A Delsarte–Yudin test of an eigenspace embedding of the point graph of a generalized quadrangle of order (3, 9) as a ground state of 1/r on S²⁰

N = 112 classical particles lie on the unit sphere in ℝ²¹, and r is the chord between two. The energy E sums 1/r over all 6216 pairs, and E₀ is its minimum. The candidate is the vertices of the point graph of a generalized quadrangle of order (3, 9), which is distance-regular with intersection array {30, 27; 1, 10}, projected on the eigenspace −10 of its adjacency matrix and normalized.

Bounds are rounded outwards (lower ones down, upper ones up).

A vertex has 30, 81 others at graph distances 1, 2. The eigenvalue equation for the inner products t_i at distance i reads 30t₁ = −10, 1 + 2t₁ + 27t₂ = −10t₁, so they are −1/3, 1/9. Their squares sum to 16/3 over all vertices, which confirms the dimension 112/(16/3) = 21.

With t = x·y = 1 − r²/2, a pair has f(t) = 1/(2 − 2t)^(1/2). The zonal polynomials of S²⁰ are P₁ = t, P₂ = (21t² − 1)/20, P₃ = (23t³ − 3t)/20, P₄ = (575t⁴ − 138t² + 3)/440, … Decimals are calculated from unrounded values, and then rounded.
t | partners n | f | P₂ | P₃ | P₄
−1/3 | 30 | 0.612372436 | 1/15 | 1/135 | −53/4455
1/9 | 81 | 0.75 | −1/27 | −11/729 | 227/72171
So E/N = ½ Σ n f = 39.5605865. The candidate's structure factors S_k = 1 + Σ n P_k are S₁ = 0, S₂ = 0, S₃ = 0, S₄ = 800/891, so it's a 3-design. Any configuration's S_k are sums of squares, and for h = Σ c_k P_k,
2E/N = 112c₀ − h(1) + Σ n (f − h) + Σ_(k≥1) c_k S_k.
A bound needs h ≤ f and c₁, c₂, … ≥ 0.

Equality needs h to touch f at each of the candidate's values of t, tangentially. That takes degree 3, which the design's strength covers. The divided differences of f at −1/3, −1/3, 1/9, 1/9 are
order 0: 0.612372436, 0.612372436, 0.75, 0.75
order 1: 0.229639663, 0.30966202, 0.421875
order 2: 0.180050302, 0.252479206
order 3: 0.162965034
Newton's products expand as
t + 1/3 = 1/3 + P₁
(t + 1/3)² = 10/63 + (2/3) P₁ + (20/21) P₂
(t + 1/3)²(t − 1/9) = 8/567 + (104/621) P₁ + (100/189) P₂ + (20/23) P₃
So h = 0.719797733 + 0.376965249 P₁ + 0.257701364 P₂ + 0.141708725 P₃. The slack f − h = (t + 1/3)²(t − 1/9)² f⁽⁴⁾(ξ)/24 is nonnegative, like every derivative of f.

Hence E₀/N ≥ (112c₀ − h(1))/2 ≈ (112 × 0.719797733 − 1.49617307)/2. Both slack sums vanish exactly on the candidate, so it is a ground state, and 39.560586 ≤ E₀/N ≤ 39.560587. Newton's products have no negative coefficient on P₁, P₂, …, so the proof works for every f with nonnegative derivatives: the candidate is universally optimal in Cohn and Kumar's sense.

Lower degrees give 39.06 (degree 1, contacts at −0.009) and 39.39 (degree 2, contacts at −1, 0.03).